Two electrons in a plane and a fixed charge of −0.5 in a trap: from a local energy fitted at a few configurations to a proof

Electrons 1 and 2 move in the xy plane around a fixed centre of charge −0.5. Their distances from it are a and b, and from each other u, and ∇ acts on the coordinates of both. A harmonic trap of frequency 0.1 pulls both towards the centre. E is the ground-state energy. In atomic units
  H = −∇²/2 + V, with V = 1/(2a) + 1/(2b) + 1/u + a²/200 + b²/200.
A large variational calculation gives E ≈ 0.725821 (computed). The task is to prove a lower bound without a basis set.

The configurations are |a − b| ≤ u ≤ a + b. The cosines of the triangle's angles at 1, 2 and the centre are c₁ = (a² + u² − b²)/(2au), c₂ = (b² + u² − a²)/(2bu) and c = (a² + b² − u²)/(2ab). The lowest state is unique and has no nodes, so it is a function of a, b and u that is symmetric in a and b. With Δ = ∇²,
  |∇a|² = 1, |∇b|² = 1, |∇u|² = 2, ∇a·∇b = 0, ∇a·∇u = c₁, ∇b·∇u = c₂, Δa = 1/a, Δb = 1/b, Δu = 2/u.

The local energy of φ = exp(−S) is
  W = Hφ/φ = V + ΔS/2 − |∇S|²/2.
For any state ψ of this form, integration by parts gives ⟨ψ|H − W|ψ⟩ = ∫|∇ψ − ψ∇φ/φ|²/2 ≥ 0, so E ≥ inf W (Barta's inequality). Here S must be finite inside the region. It may have cusps, but no kink across a surface, which would add a delta function to W. It is easy to choose the coefficients that maximize the lowest W on a sample of configurations, but that proves nothing, since the optimum tends to push W down wherever it is not sampled. So minimize W numerically to find a counterexample, a simple configuration where W is lower, add it to the sample, and optimize again. The coefficients are rounded one at a time, optimizing the rest again. Rounding can lower W a little. The final bound is a round number just below inf W, and its gap to E comes from the printed numbers. Where W can diverge, the constraint is that its leading coefficient is not negative. Limits are for ε → 0⁺.

Take S = α(a + b) + βu + γ(a² + b²) + δ(ln(2 + a) + ln(2 + b)) + ηu/(3 + a + b), for which
  ∂S/∂a = α + 2γa + δ/(2 + a) − ηu/(3 + a + b)²,
  ∂S/∂b = α + 2γb + δ/(2 + b) − ηu/(3 + a + b)²,
  ∂S/∂u = β + η/(3 + a + b),
  ΔS = α/a + α/b + 2β/u + 8γ + δ/(a(2 + a)) − δ/(2 + a)² + δ/(b(2 + b)) − δ/(2 + b)² + 2η/(u(3 + a + b)) − ηu/(a(3 + a + b)²) − ηu/(b(3 + a + b)²) − 2ηc₁/(3 + a + b)² − 2ηc₂/(3 + a + b)² + 4ηu/(3 + a + b)³.
The last two terms of S were picked by scanning about 30 simple ones, with constants sized from the variational wave function. That scan already optimized S over all configurations, and proved E ≥ 0.7143 with
  S = −0.023(a + b) − 0.044u + 0.05(a² + b²) − 1.76(ln(2 + a) + ln(2 + b)) − 1.9u/(3 + a + b).
Here the coefficients are found again from a sample, and the known optimum's gap to E sets how finely to round, and when to stop.

Begin with a sample of typical configurations, drawn at random from the variational wave function and moved to the nearest points of a coarse grid:
  a = 10, b = 4, u = 12 (110° apart as seen from the centre): W ≈ 0.8383 + 0.175α + 0.08333β + 4γ + 0.007639δ − 0.002929η − (α + 0.7875β + 14γ + 0.125δ + 0.004801η)² − (0.6163β + 1.582γ − 0.01099δ + 0.03625η)² − (5.788γ − 0.04019δ)²
  a = 2.4, b = 1.4, u = 3 (101° apart as seen from the centre): W ≈ 0.9374 + 0.5655α + 0.3333β + 4γ + 0.08331δ − 0.001197η − (α + 0.754β + 3.8γ + 0.2607δ + 0.046η)² − (0.6569β + 0.2054γ − 0.006865δ + 0.0966η)² − (0.9787γ − 0.03271δ)²
  a = 5.4, b = 3.4, u = 8 (129° apart as seen from the centre): W ≈ 0.5683 + 0.2397α + 0.125β + 4γ + 0.01347δ − 0.006346η − (α + 0.8987β + 8.8γ + 0.1602δ + 0.01871η)² − (0.4386β + 0.2086γ − 0.002611δ + 0.03717η)² − (1.989γ − 0.02489δ)²
  a = 9, b = 5, u = 10 (86° apart as seen from the centre): W ≈ 0.78556 + 0.15556α + 0.1β + 4γ + 0.0049999δ + 0.000049302η − (α + 0.65333β + 14γ + 0.11688δ + 0.0038293η)² − (0.75707β + 1.1272γ − 0.0073192δ + 0.044534η)² − (3.8379γ − 0.024921δ)²
  a = 6, b = 4, u = 8 (104° apart as seen from the centre): W ≈ 0.59333 + 0.20833α + 0.125β + 4γ + 0.0095486δ − 0.0022095η − (α + 0.78125β + 10γ + 0.14583δ + 0.012759η)² − (0.62422β + 0.30038γ − 0.0031289δ + 0.048017η)² − (1.9773γ − 0.020597δ)²
  a = 4.4, b = 4, u = 4.4 (63° apart as seen from the centre): W ≈ 0.6427 + 0.2386α + 0.2273β + 4γ + 0.01249δ + 0.009784η − (α + 0.5207β + 8.4γ + 0.1615δ + 0.01182η)² − (0.8538β + 0.03098γ − 0.0004033δ + 0.07489η)² − (0.3988γ − 0.005193δ)²

Round 1. The best coefficients for the sample are about η = 0.72, δ = −4.8, γ = 0.025, β = −0.18 and α = 0.7602, and the lowest W in it is then 0.7247.
A counterexample is a = 8 + ε, b = ε, u = 8 (electron 2 at the centre, in line on the same side of the centre), where
  εW → α/2 + δ/4 − 4η/121 + 1/2.
With these coefficients that is −0.34, so W → −∞. Add it to the sample.

Round 2. The best coefficients for the sample are about η = −2, δ = −2.49, γ = 0.0444, β = 0.0022 and α = 0.113, and the lowest W in it is then 0.7216.
A counterexample is a = ε + ε², b = ε², u = ε (both at the centre, in line on the same side of the centre), where
  ε²W → α/2 + δ/4 + 1/2.
With these coefficients that is −0.066, so W → −∞. Add it to the sample.

Round 3. The best coefficients for the sample are about η = −2, δ = −2.05, γ = 0.0489, β = −0.036 and α = 0.025, and the lowest W in it is then 0.7194.
A counterexample is a = 0.5, b = 0.5, u = 1 (in line on opposite sides of the centre), where
  W ≈ 3.0025 + 2α + β + 4γ + 0.64δ + 0.03125η − (α + β + γ + 0.4δ + 0.1875η)².
With these coefficients that is 0.499. Add it to the sample.

Round 4. The best coefficients for the sample are about η = −1.4, δ = −2.1, γ = 0.0486, β = −0.058 and α = 0.05, and the lowest W in it is then 0.7179.
A counterexample is a = 10.5, b = 0.5, u = 11 (in line on opposite sides of the centre), where
  W ≈ 1.691 + 1.048α + 0.09091β + 4γ + 0.3206δ − 0.05449η − (α + β + 11γ + 0.24δ + 0.01531η)² − (10γ − 0.16δ)².
With these coefficients that is 0.6599. Add it to the sample.

Round 5. The best coefficients for the sample are about η = −1.7, δ = −2, γ = 0.0484, β = −0.04 and α = 0.031, and the lowest W in it is then 0.7175.
A counterexample is a = 11, b = 1, u = 12 (in line on opposite sides of the centre), where
  W ≈ 1.2388 + 0.54545α + 0.083333β + 4γ + 0.11165δ − 0.025313η − (α + β + 12γ + 0.20513δ + 0.013333η)² − (10γ − 0.12821δ)².
With these coefficients that is 0.6982. Add it to the sample.

Round 6. The best coefficients for the sample are about η = −2, δ = −1.8, γ = 0.0498, β = −0.025 and α = −0.023, and the lowest W in it is then 0.7171.
A counterexample is a = 0.75, b = 0.75, u = 1.5 (in line on opposite sides of the centre), where
  W ≈ 2.00563 + 1.33333α + 0.666667β + 4γ + 0.352617δ − 0.0164609η − (α + β + 1.5γ + 0.363636δ + 0.148148η)².
With these coefficients that is 0.7017. Add it to the sample.

Round 7. The best coefficients for the sample are about η = −1.9, δ = −1.8, γ = 0.05, β = −0.038 and α = −0.016, and the lowest W in it is then 0.7168.
A counterexample is a = 11.5, b = 1.5, u = 13 (in line on opposite sides of the centre), where
  W ≈ 1.12623 + 0.376812α + 0.0769231β + 4γ + 0.0548989δ − 0.0157921η − (α + β + 13γ + 0.179894δ + 0.0117188η)² − (10γ − 0.10582δ)².
With these coefficients that is 0.7092. Add it to the sample.

Round 8. The best coefficients for the sample are about η = −1.9, δ = −1.9, γ = 0.0483, β = −0.023 and α = 0.0074, and the lowest W in it is then 0.7164.
A counterexample is a = 6, b = 6, u = 10 (113° apart as seen from the centre), where
  W ≈ 0.6267 + 0.1667α + 0.1β + 4γ + 0.005208δ − 0.002222η − (α + 0.8333β + 12γ + 0.125δ + 0.01111η)² − (0.5528β + 0.03685η)².
With these coefficients that is 0.7107. Add it to the sample.

Round 9. The best coefficients for the sample are about η = −2, δ = −1.7, γ = 0.05058, β = −0.037 and α = −0.0429, and the lowest W in it is then 0.7158.
A counterexample is a = 2/ε, b = 1/ε, u = 1/ε (both far away, in line on the same side of the centre), where
  ε²W → 1/40 − 10γ².
With these coefficients that is −0.00058, so W → −∞. Add it to the sample.

Round 10. The best coefficients for the sample are about η = −1.7, δ = −1.84, γ = 0.0498, β = −0.075 and α = 0.0096, and the lowest W in it is then 0.7157.
A counterexample is a = 1, b = 1, u = 2 (in line on opposite sides of the centre), where
  W ≈ 1.51 + α + 0.5β + 4γ + 0.22222δ − 0.028η − (α + β + 2γ + 0.33333δ + 0.12η)².
With these coefficients that is 0.7067. Add it to the sample.

Round 11. The best coefficients for the sample are about η = −1.7, δ = −1.8, γ = 0.05, β = −0.068 and α = −0.0025, and the lowest W in it is then 0.7156.
A counterexample is a = 8, b = 2, u = 10 (in line on opposite sides of the centre), where
  W ≈ 0.7525 + 0.3125α + 0.1β + 4γ + 0.0325δ − 0.01353η − (α + β + 10γ + 0.175δ + 0.01775η)² − (6γ − 0.075δ)².
With these coefficients that is 0.7131. Add it to the sample.

Round 12. The best coefficients for the sample are about η = −1.8, δ = −1.78, γ = 0.05, β = −0.065 and α = −0.0066, and the lowest W in it is then 0.7153.
No configuration is much lower now. With S = −0.0066(a + b) − 0.065u + 0.05(a² + b²) − 1.78(ln(2 + a) + ln(2 + b)) − 1.8u/(3 + a + b), the inequality W ≥ 0.7133, with its denominators cleared, was verified rigorously for all configurations by Bernstein subdivision. That proves E ≥ 0.7133, which leaves a gap of 0.013 to the computed E. This bound is worse than the 0.7143 that the scan had already proved. Without rounding, the lowest W in the sample could reach 0.7155 (computed). So no coefficients can give more than about that, and the rest of the gap needs more terms.